Lattice gas on the strained honeycomb lattice, with V₁, V₂, V₃, W₁ and W₂

The infinite strained honeycomb lattice has sites (0,0), (0,2), repeated with periods (1,3) and (−1,3), with metric R² = 4x² + y². Each site has an occupation n = 0 or 1, and H = Σ V nᵢnⱼ + Σ W nᵢnⱼnₖ, counting each pair once, with couplings labelled by symmetry class. W₁ acts on every image of the triangle (1,−1), (0,0), (0,2) (2 per site). W₂ acts on every image of the triangle (1,−1), (0,0), (2,0) (1 per site).

class | R² | example | pairs per site
1 | 4 | (0,0) to (0,2) | 1/2
2 | 5 | (1,−1) to (0,0) | 1
3 | 13 | (0,0) to (1,3) | 2

Bound the least energy per site E₀ at each density θ from 0 to 1, for (V₁, V₂, V₃, W₁, W₂) = (4, 3, 2, 1, −1), (12, 12, 13, 4, 6), (4, 1, 2, −1, 1), (10, 1, 2, −1, 1) and (3, 1, 1, 1, 1).

With spatial averages θ = ⟨n⟩, P = ⟨nᵢnⱼ⟩ and T = ⟨nᵢnⱼnₖ⟩, the energy per site is E = (1/2)V₁P₁ + V₂P₂ + 2V₃P₃ + 2W₁T₁ + W₂T₂. An inequality that holds in every state of a small cluster can be averaged over all the cluster's symmetry images. That makes it a linear constraint on these moments in any configuration, periodic or not. Below, a, b, c, … are the values on a cluster's sites, in order, and brackets give the classes of their pairs. Coexisting domains of two structures attain the chord between their points (θ, E). Kanamori's method proves a chord to be E₀ by writing E minus the chord as a sum of nonnegative terms.

For (4, 3, 2, 1, −1), E = 2P₁ + 3P₂ + 4P₃ + 2T₁ − T₂. A search of periodic cells suggests these structures, with moments (θ, P₁, P₂, P₃, T₁, T₂):
I: the empty lattice; (0, 0, 0, 0, 0, 0); E = 0
II: particles only where y ≡ 0, 5 mod 9 (6-site cell); (1/3, 0, 0, 0, 0, 0); E = 0
III: particles only where y ≡ 0, 5 mod 6 (4-site cell); (1/2, 0, 1/2, 0, 0, 1/2); E = 1
IV: vacancies only where y ≡ 0, 5 mod 9 (6-site cell); (2/3, 1/3, 1/3, 1/3, 0, 1/3); E = 8/3
V: the full lattice; (1, 1, 1, 1, 1, 1); E = 10

On the triangle a (1,−1), b (0,0), c (2,0) [ab, ac in class 2; abc in T₂], ⟨ab(1−c) + ac(1−b)⟩ = 2P₂ − 2T₂, so L₁ = P₂ − T₂ ≥ 0.
Chord I–II is exact, as E = L₁ + 2P₁ + 2P₂ + 4P₃ + 2T₁ ≥ 0.
On the triangle a (1,−1), b (0,0), c (0,2) [bc in class 1; ab in 2; ac in 3], the integer N = a+b+c has ⟨N⟩ = 3θ and ⟨N²⟩ = 3θ + 2P₁ + 2P₂ + 2P₃, so (N−1)(N−2) ≥ 0 gives L₂ = 1 − 3θ + P₁ + P₂ + P₃ ≥ 0.
Chord II–III is exact, as E − (6θ − 2) = L₁ + 2L₂ + 2P₃ + 2T₁ ≥ 0.
On (0,0), (1,3) [in class 3], L₃ = ⟨(1−a)(1−b)⟩ = 1 − 2θ + P₃ ≥ 0.
Chord III–IV is exact, as E − (10θ − 4) = L₁ + 2L₂ + 2L₃ + 2T₁ ≥ 0.
On (1,−1), (0,0) [in class 2], L₄ = ⟨(1−a)(1−b)⟩ = 1 − 2θ + P₂ ≥ 0.
On (0,0), (0,2) [in class 1], L₅ = ⟨(1−a)(1−b)⟩ = 1 − 2θ + P₁ ≥ 0.
On (1,−1), (0,0), (0,2) [ab in 2; ac in 3; abc in T₁], L₆ = ⟨a(1−b)(1−c)⟩ = θ − P₂ − P₃ + T₁ ≥ 0.
Chord IV–V is exact, as E − (22θ − 12) = L₁ + 6L₃ + 4L₄ + 2L₅ + 2L₆ ≥ 0.

So at chemical potential μ the ground state has θ = 1/3 for 0 < μ < 6, θ = 1/2 for 6 < μ < 10 and θ = 2/3 for 10 < μ < 22. A linear program at fixed θ also bounds E₀, starting from the range that the one-site moment leaves each term alone (Fréchet's inequalities). The table gives its bound at the θ of II, III and IV as larger clusters are admitted, and the worst gap there, relative to the 44/27 by which IV beats a random arrangement with the same θ, which has E = 116/27.

θ | 1/3 | 1/2 | 2/3 | gap
each term alone (Fréchet) | −1/3 | −1/2 | 7/3 | 92%
plus L on ≤ 3 sites | 0 | 1 | 8/3 | 0

For (12, 12, 13, 4, 6), E = 6P₁ + 12P₂ + 26P₃ + 8T₁ + 6T₂. The candidates are:
I: θ = 0, E = 0
II: θ = 1/3, E = 0
VI: particles only where x ≡ 0 mod 2 (4-site cell); (1/2, 1/2, 0, 0, 0, 0); E = 3
IV: θ = 2/3, E = 50/3
VII: vacancies only at (0,0), (2,2), with periods (2,6), (−2,6) (8-site cell); (3/4, 1/2, 1/2, 1/2, 1/4, 1/4); E = 51/2
V: θ = 1, E = 58

Chord I–II is exact, as E = 6P₁ + 12P₂ + 26P₃ + 8T₁ + 6T₂ ≥ 0.
Chord II–VI is exact, as E − (18θ − 6) = 6L₂ + 6P₂ + 20P₃ + 8T₁ + 6T₂ ≥ 0.
On (1,−1), (0,0), (0,2) [bc in 1; ab in 2; ac in 3; abc in T₁], L₇ = ⟨(1−a)(1−b)(1−c)⟩ = 1 − 3θ + P₁ + P₂ + P₃ − T₁ ≥ 0.
On a (−1,−1), b (1,−1), c (0,0), d (0,2) [cd in 1; ac, bc in 2; abc in T₂; acd, bcd in T₁], L₈ = ⟨abcd + c(1−a)(1−b)(1−d)⟩ = θ − P₁ − 2P₂ + 2T₁ + T₂ ≥ 0.
Chord VI–IV is exact, as E − (82θ − 38) = 8L₂ + 14L₃ + 12L₄ + 4L₇ + 6L₈ ≥ 0.
Chord IV–VII is exact, as E − (106θ − 54) = 22L₃ + 20L₄ + 8L₅ + 4L₇ + 6L₈ ≥ 0.
On the sites of L₁, L₉ = ⟨a(1−b)(1−c)⟩ = θ − 2P₂ + T₂ ≥ 0.
Chord VII–V is exact, as E − (130θ − 72) = 34L₃ + 32L₄ + 6L₅ + 8L₆ + 6L₉ ≥ 0.
So θ = 1/3 for 0 < μ < 18, θ = 1/2 for 18 < μ < 82, θ = 2/3 for 82 < μ < 106 and θ = 3/4 for 106 < μ < 130.

For (4, 1, 2, −1, 1), E = 2P₁ + P₂ + 4P₃ − 2T₁ + T₂. The candidates are:
I: θ = 0, E = 0
II: θ = 1/3, E = 0
III: θ = 1/2, E = 1
VIII: vacancies only where x ≡ 0 mod 3 (6-site cell); (2/3, 2/3, 1/3, 1/3, 1/3, 0); E = 7/3
V: θ = 1, E = 6

On (1,−1), (0,0), (0,2) [ac in class 3; abc in T₁], L₁₀ = ⟨ac(1−b)⟩ = P₃ − T₁ ≥ 0.
Chord I–II is exact, as E = 2L₁₀ + 2P₁ + P₂ + 2P₃ + T₂ ≥ 0.
On a (1,−1), b (0,0), c (2,0), d (0,2), e (1,3), add these lines, whose means follow the arrows:
  −(b + d + e) → −3θ
  bd → P₁
  de − ac → 0, in class 2
  ad + be + ce → 3P₃
  −(abd + bde) → −2T₁
  abc → T₂
Over 2⁵ states the least sum is −1, so L₁₁ = 1 − 3θ + P₁ + 3P₃ − 2T₁ + T₂ ≥ 0.
Chord II–III is exact, as E − (6θ − 2) = L₂ + L₁₁ ≥ 0.
Chord III–VIII is exact, as E − (8θ − 3) = 3L₇ + L₈ + L₁₀ ≥ 0.
Chord VIII–V is exact, as E − (11θ − 5) = 2L₃ + L₄ + 2L₇ + L₉ ≥ 0.
So θ = 1/3 for 0 < μ < 6, θ = 1/2 for 6 < μ < 8 and θ = 2/3 for 8 < μ < 11.

For (10, 1, 2, −1, 1), E = 5P₁ + P₂ + 4P₃ − 2T₁ + T₂. The candidates are:
I: θ = 0, E = 0
II: θ = 1/3, E = 0
III: θ = 1/2, E = 1
VII: θ = 3/4, E = 19/4
V: θ = 1, E = 9

Chord I–II is exact, as E = 2L₁₀ + 5P₁ + P₂ + 2P₃ + T₂ ≥ 0.
Chord II–III is exact, as E − (6θ − 2) = L₂ + L₁₁ + 3P₁ ≥ 0.
Chord III–VII is exact, as E − (15θ − 13/2) = L₃ + (5/2)L₅ + 3L₇ + (1/2)L₈ + (1/2)L₉ ≥ 0.
Chord VII–V is exact, as E − (17θ − 8) = 2L₃ + L₄ + 3L₅ + 2L₇ + L₉ ≥ 0.
So θ = 1/3 for 0 < μ < 6, θ = 1/2 for 6 < μ < 15 and θ = 3/4 for 15 < μ < 17.

For (3, 1, 1, 1, 1), E = (3/2)P₁ + P₂ + 2P₃ + 2T₁ + T₂. The candidates are:
I: θ = 0, E = 0
II: θ = 1/3, E = 0
VI: θ = 1/2, E = 3/4
IX: vacancies only at (1,−3), (3,−1), (0,0), (0,2), (2,2), (4,2), (0,6), (2,6), with periods (3,9), (−3,9) (18-site cell); (5/9, 1/3, 1/9, 2/9, 0, 0); E = 19/18
X: vacancies only where 6x + y ≡ 0, 3, 11, 14, 15, 23 mod 24 (16-site cell); (5/8, 1/4, 1/4, 3/8, 0, 1/8); E = 3/2
IV: θ = 2/3, E = 11/6
VII: θ = 3/4, E = 3
V: θ = 1, E = 15/2

Chord I–II is exact, as E = (3/2)P₁ + P₂ + 2P₃ + 2T₁ + T₂ ≥ 0.
On a (1,−1), b (0,0), c (2,0), d (0,2), e (2,2), f (1,3), add:
  −2(a + b + c + d + e + f) → −12θ
  2(bd + ce) → 4P₁
  2(ad + ae + bf + cf) → 8P₃
  −(abd + ace + bdf + cef) → −4T₁
  2(abc + def) → 4T₂
Over 2⁶ states the least sum is −4, so L₁₂ = 1 − 3θ + P₁ + 2P₃ − T₁ + T₂ ≥ 0.
Chord II–VI is exact, as E − ((9/2)θ − 3/2) = L₂ + (1/2)L₁₂ + (5/2)T₁ + (1/2)T₂ ≥ 0.
Chord VI–IX is exact, as E − ((11/2)θ − 2) = 2L₂ + (1/2)L₈ + T₁ + (1/2)T₂ ≥ 0.
On a (−1,−3), b (1,−3), c (−1,−1), d (1,−1), e (−2,0), f (0,0), g (2,0), k (−2,2), l (0,2), m (2,2), o (−1,3), p (1,3), r (−1,5), s (1,5), add:
  2(a + b + r + s) − 4(e + f + g + k + l + m) → −16θ
  −8fl → −8P₁
  −(ce + dg + ko + mp) − 3(cf + df + lo + lp) → −16P₂
  −(ck + cl + dl + dm + eo + fo + fp + gp) → −8P₃
  2(ef + fg + kl + lm) − 4(ab + rs) → 0, in a further class 4, with R² = 16
  2(el + fk + fm + gl) − 2(ad + bc + os + pr) → 0, in a further class 5, with R² = 20
  5(cfl + dfl + flo + flp) + 4(ace + bdg + kor + mps) + 3(cek + dgm + eko + gmp) + 2(acf + bdf + lor + lps) → 56T₁
  4(cdf + cef + dfg + klo + lmp + lop) → 24T₂
Over 2¹⁴ states the least sum is −16, so L₁₃ = 2 − 2θ − P₁ − 2P₂ − P₃ + 7T₁ + 3T₂ ≥ 0.
On a (0,−4), b (−1,−3), c (1,−3), d (−1,−1), e (1,−1), f (−2,0), g (0,0), k (2,0), l (−2,2), m (0,2), o (2,2), p (−1,3), r (1,3), s (−1,5), t (1,5), u (0,6), add:
  7(d + e + p + r) + 2(g + m) − 2(a + u) → 28θ
  −6(bd + ce + ps + rt) − 10gm → −34P₁
  −3(df + ek + lp + or) − 6(dg + eg + mp + mr) → −36P₂
  −2(ad + ae + dm + em + gp + gr + pu + ru) − 3(dl + eo + fp + kr) → −28P₃
  2(ag + mu) − 2(dp + er) → 0, in a further class 4′, with R² = 16
  6(abd + ace + bdf + cek + dgm + egm + gmp + gmr + lps + ort + psu + rtu) + 4(bdg + ceg + mps + mrt) + 3(dfl + eko + flp + kor) → 100T₁
  6(deg + dfg + egk + lmp + mor + mpr) → 36T₂
Over 2¹⁶ states the least sum is −6, so L₁₄ = 3 + 14θ − 17P₁ − 18P₂ − 14P₃ + 50T₁ + 18T₂ ≥ 0.
Chord IX–X is not proved: E − ((32/5)θ − 1027/410) = (426/205)L₂ + (56/205)L₇ + (89/205)L₈ + (9/205)L₁₃ + (9/410)L₁₄ + (8/205)T₂ ≥ 0 falls 1/205 short, at moments (23/41, 7/41, 8/41, 13/41, 0, 0) for which no structure was found.
Chord X–IV is exact, as E − (8θ − 7/2) = 2L₂ + L₄ + (1/2)L₅ + L₈ ≥ 0.
Chord IV–VII is exact, as E − (14θ − 15/2) = 2L₃ + 3L₄ + (5/2)L₅ + L₈ ≥ 0.
Chord VII–V is exact, as E − (18θ − 21/2) = 4L₃ + 5L₄ + (3/2)L₅ + 2L₆ + L₉ ≥ 0.
So θ = 1/3 for 0 < μ < 9/2, θ = 1/2 for 9/2 < μ < 11/2, θ = 2/3 for 8 < μ < 14 and θ = 3/4 for 14 < μ < 18. This leaves out the structures next to an unproved chord. At θ = 2/3 the linear program's bound, with Fréchet's inequalities always kept, drops from 11/6 to 31/18 without L₈. No other single L matters there.

The searches whose results were kept took 2 s.